6 repelling beads joined by 6 springs

Classical beads a to f move in three dimensions. Each of the springs ab, af, bc, cd, cf, de has the energy r²/2, and each of the 15 pairs of beads adds 1/r, r being their distance. Springs can cross. Enclose the lowest energy E₀.

Bounds are rounded outwards (lower ones down, upper ones up), the best c down, and energies in other dimensions up. Gaps come from the printed bounds.

For any w > 0, 1/r ≥ m(w) − wr²/2 with m = (3/2)w^(1/3), and equality at w = 1/r³. Giving each pair a weight w leaves Σ m(w) plus a quadratic form in the positions, with the matrix Ω = L − L(w), where L is the springs' graph Laplacian and L(w) that of the weights. So Ω ⪰ 0 proves E₀ ≥ Σ m(w).

Equal weights. The degrees are 2, 2, 3, 2, 1, 2, and det(λ − L) = λ(λ − 2)²(λ − 3)(λ² − 5λ + 2). Its lowest nonzero root, 0.43845, must cover the eigenvalue 6w of L(w), so w = 0.07307 (rounded down) and E₀ ≥ 9.40.

Paths. There are 6, 5, 3, 1 pairs at graph distances D = 1, 2, 3, 4. Try w = c/D³. By Cauchy–Schwarz a pair's r² is at most D times the sum of r² along a shortest path, so it loads each spring there by c/D², shared equally among such paths. The loads, divided by c, are
cd: 1 + 3/4 + 3/9 + 1/16 = 2.1458
bc cf: 1 + 2/4 + (3/2)/9 + (1/2)/16 = 1.6979
de: 1 + 1/4 + 2/9 + 1/16 = 1.5347
ab af: 1 + 1/4 + (1/2)/9 + (1/2)/16 = 1.3368
Loads up to 1 keep Ω ⪰ 0, so c ≈ 0.4660. The unrounded c gives m ≈ 1.1629, 0.5815, 0.3876, 0.2907 and E₀ ≥ 11.33. Testing Ω directly allows c = 0.5663, for 12.09.

Free weights. E is convex in the Gram matrix of the beads, so its minimum in 5 dimensions is easy to find, and its unrounded distances give the best w, here rounded down.
pairs | D | r | w | m
ab af | 1 | 1.110 | 0.73 | 1.35062
bc cf | 1 | 1.232 | 0.534 | 1.21695
cd | 1 | 1.343 | 0.412 | 1.11615
de | 1 | 1.140 | 0.674 | 1.31516
ac | 2 | 1.831 | 0.162 | 0.81770
bd df | 2 | 2.448 | 0.0681 | 0.61255
bf | 2 | 1.458 | 0.322 | 1.02812
ce | 2 | 2.483 | 0.0652 | 0.60373
ad | 3 | 3.174 | 0.0312 | 0.47222
be ef | 3 | 3.552 | 0.0223 | 0.42221
ae | 4 | 4.314 | 0.0124 | 0.34719
Ω has the diagonal 0.334, 0.324, 1.293, 0.747, 0.204, 0.324, and exact elimination finds only the positive pivots 0.334, 0.106, 0.150, 0.03, 0.0007. So E₀ ≥ 12.9049. Weights of 14 digits (<0.01 s) give 12.910829, and with the best of 150 descents in 3D,
12.910829 ≤ E₀ ≤ 12.910830.

Relative to the upper bound, the gap is 27% with equal weights, 12% with paths, 6.4% with the best c and under 0.0001% with free weights. The relaxed optimum spans 2 dimensions (numerically), with Σx² = 13.3, 1.06 along its principal axes. In a ground state the form ½ Σ Ω_ij x_i·x_j of the 14-digit weights can't exceed their gap, 1×10⁻⁶. Past its lowest 3, the eigenvalues of that Ω exceed 0.33, so the squared distances from a plane sum to at most 7×10⁻⁶. In 1D the best found is 13.996.